Classical Heisenberg spins on the strained honeycomb lattice, with J₁, J₂, J₄, J₄′ and J₅

The infinite strained honeycomb lattice has sites (0,0), (0,2), repeated with periods (1,3) and (−1,3), with metric R² = 4x² + y². Each site has a classical unit vector S in three dimensions, and H = Σ J Sᵢ·Sⱼ, counting each pair once, with couplings labelled by symmetry class.

class | R² | example | pairs per site
1 | 4 | (0,0) to (0,2) | 1/2
2 | 5 | (1,−1) to (0,0) | 1
4 | 16 | (0,0) to (2,0) | 1
4′ | 16 | (0,−4) to (0,0) | 1/2
5 | 20 | (0,0) to (2,2) | 1

Bound the ground-state energy per site, E₀, for (J₁, J₂, J₄, J₄′, J₅) = (−4, 2, 1, 1, −1), (−10, −2, 4, 2, 3), (10, 5, 2, −5, −4) and (8, −1, 1, 2, 1).

Decimal bounds are rounded outwards (lower ones down, upper ones up). The field that saturates the spins is rounded up, and gaps come from the printed bounds.

The Luttinger–Tisza method relaxes |S| = 1 on every site to ⟨|S|²⟩ = 1 on average. The energy is then a quadratic form in Fourier modes, so E₀ ≥ min λ(k), where λ is the lowest eigenvalue of Λ = ½ Σ J e^(ik·r), summed over the separations r from one sublattice to another. Here k·r = ux + vy, and the sublattices are those of (0,0) and (0,2). The nonzero upper entries are
Λ₁₁ = Λ₂₂ = J₄ cos 2u
Λ₁₂ = (1/2)J₁ e^(2iv) + (1/2)J₂(e^(i(u−v)) + e^(i(−u−v))) + (1/2)J₄′ e^(−4iv) + (1/2)J₅(e^(i(2u+2v)) + e^(i(−2u+2v)))

Symmetric points of the zone, with some exact eigenvalues, are:
k₁ = (0°, 0°): (2J₄ − J₁ − 2J₂ − J₄′ − 2J₅)/2, (J₁ + 2J₂ + 2J₄ + J₄′ + 2J₅)/2
k₂ = (0°, 60°): (2J₂ + 2J₄ − J₁ − J₄′ − 2J₅)/2, (J₁ − 2J₂ + 2J₄ + J₄′ + 2J₅)/2
k₃ = (90°, 30°): (J₁ − 2J₄ − J₄′ − 2J₅)/2, (J₄′ + 2J₅ − J₁ − 2J₄)/2

For (−4, 2, 1, 1, −1), in terms of each class's mean C = ⟨Sᵢ·Sⱼ⟩, the energy per site is E = −2C₁ + 2C₂ + C₄ + (1/2)C₄′ − C₅ ≥ −13/2. A squared sum of the spins a, b, c, … of a cluster is never negative, and averaging it over the cluster's symmetry images constrains these means. Brackets give the classes of its pairs. Elaborate squares can do better than simple ones, but are listed only where they match the best bound from λ.
On the rectangle a (0,0), b (2,0), c (0,2), d (2,2) [ac, bd in class 1; ab, cd in 4; ad, bc in 5], ⟨|a + b − c − d|²⟩ = 4 − 4C₁ + 4C₄ − 4C₅, so L₁ = 1 − C₁ + C₄ − C₅ ≥ 0. So E + 9/2 = L₁ + (1 − C₁) + 2(1 + C₂) + (1/2)(1 + C₄′) ≥ 0.
In floating point, λ = 1/2, −7/2, −5/2 at the symmetric points. The least found is −3.5185, at k = (0°, 48.8°). A grid of N steps along each reciprocal period misses at most B(2π/N)²/8, where B sums bounds on Λ's second derivatives in those phases. With B = 56/9, the grids N = 8, 64, 8192 (refined only where needed, in interval arithmetic) have the least λ = −3.5079, −3.5185, −3.51848, and so prove E₀ ≥ −3.99, −3.5260, −3.5185.
Coplanar spins at azimuth k·r + φ on the site at r (one φ for each sublattice), with k = (0°, 48.8°), φ = (0°, −105.8°), all at polar angle 90° (as whenever none is given), have C = (0.989776, −0.903335, 1, 0.515038, 0.989776) and E ≤ −3.5184. So −3.5185 ≤ E₀ ≤ −3.5184. Relative to the size of the upper bound, the gaps were 85% (bonds), 28% (squares) and 0.0028% (Luttinger–Tisza, all from the grid and rounding). The lower bound used only ⟨|S|²⟩ = 1, so it holds for every mode. The uniform mode has eigenvalue 1/2, so at magnetization M, E ≥ −3.5185 + 4.0185M², and a field h ≥ 8.04, which adds −hM, saturates the spins.

For (−10, −2, 4, 2, 3), E = −5C₁ − 2C₂ + 4C₄ + C₄′ + 3C₅ ≥ −15.
On the 4-site cluster a (−1,−1), b (1,−1), c (0,0), d (0,2) [cd in 1; ac, bc in 2; ad, bd in a further class 3, with R² = 13; ab in 4], ⟨|a + b − c + d|²⟩ = 4 − 2C₁ − 4C₂ + 2C₄ + 4C₃, so 2 − C₁ − 2C₂ + C₄ + 2C₃ ≥ 0. On a (1,−1), b (0,0), c (2,0), d (0,2), e (2,2), f (1,3) [bd, ce in 1; ab, ac, df, ef in 2; ad, ae, bf, cf in 3; bc, de in 4; af in 4′; be, cd in 5], ⟨|b + c + d + e − a − f|²⟩ = 6 + 4C₁ − 8C₂ + 4C₄ + 2C₄′ + 4C₅ − 8C₃, so 3 + 2C₁ − 4C₂ + 2C₄ + C₄′ + 2C₅ − 4C₃ ≥ 0. Adding these two with weights 2 and 1 cancels C₃ and leaves L₂ = 7 − 8C₂ + 4C₄ + C₄′ + 2C₅ ≥ 0. So E + 13 = (1/4)L₂ + 5(1 − C₁) + 3(1 + C₄) + (3/4)(1 + C₄′) + (5/2)(1 + C₅) ≥ 0.
Here λ = 1, 3, −13 at the symmetric points. The least found is −13, at k₃.
Collinear spins with k = (90°, 30°), φ = (0°, −60°) have C = (1, 0, −1, −1, −1) and E = −13. So E₀ = −13. The gaps were 15% (bonds) and 0 (squares).

For (10, 5, 2, −5, −4), E = 5C₁ + 5C₂ + 2C₄ − (5/2)C₄′ − 4C₅ ≥ −37/2.
On a (−1,−1), b (1,−1), c (0,0), d (0,2) [cd in 1; ac, bc in 2; ad, bd in 3; ab in 4], ⟨|a + b + c + d|²⟩ = 4 + 2C₁ + 4C₂ + 2C₄ + 4C₃, so 2 + C₁ + 2C₂ + C₄ + 2C₃ ≥ 0. On a (1,−1), b (0,0), c (2,0), d (0,2), e (2,2), f (1,3) [bd, ce in 1; ab, ac, df, ef in 2; ad, ae, bf, cf in 3; bc, de in 4; af in 4′; be, cd in 5], ⟨|2a + b + c − d − e − 2f|²⟩ = 12 − 4C₁ + 16C₂ + 4C₄ − 8C₄′ − 4C₅ − 16C₃, so 3 − C₁ + 4C₂ + C₄ − 2C₄′ − C₅ − 4C₃ ≥ 0. Adding these two with weights 2 and 1 cancels C₃ and leaves L₃ = 7 + C₁ + 8C₂ + 3C₄ − 2C₄′ − C₅ ≥ 0. So E + 27/2 = (5/8)L₃ + (35/8)(1 + C₁) + (1/8)(1 + C₄) + (5/4)(1 − C₄′) + (27/8)(1 − C₅) ≥ 0.
Here λ = −3/2, −9/2, −27/2 at the symmetric points. The least found is −27/2, at k₃.
Collinear spins with k = (90°, 30°), φ = (0°, 120°) have C = (−1, 0, −1, 1, 1) and E = −27/2. So E₀ = −27/2. The gaps were 37% (bonds) and 0 (squares).

For (8, −1, 1, 2, 1), E = 4C₁ − C₂ + C₄ + C₄′ + C₅ ≥ −8.
On the sites of L₁, ⟨|a + b + c + d|²⟩ = 4 + 4C₁ + 4C₄ + 4C₅, so L₄ = 1 + C₁ + C₄ + C₅ ≥ 0. So E + 6 = L₄ + 3(1 + C₁) + (1 − C₂) + (1 + C₄′) ≥ 0.
Here λ = −4, −6, −3 at the symmetric points. The least found is −6, at k₂.
Collinear spins with k = (0°, 60°), φ = (0°, 60°) have C = (−1, 1, 1, −1, −1) and E = −6. So E₀ = −6. The gaps were 33% (bonds) and 0 (squares).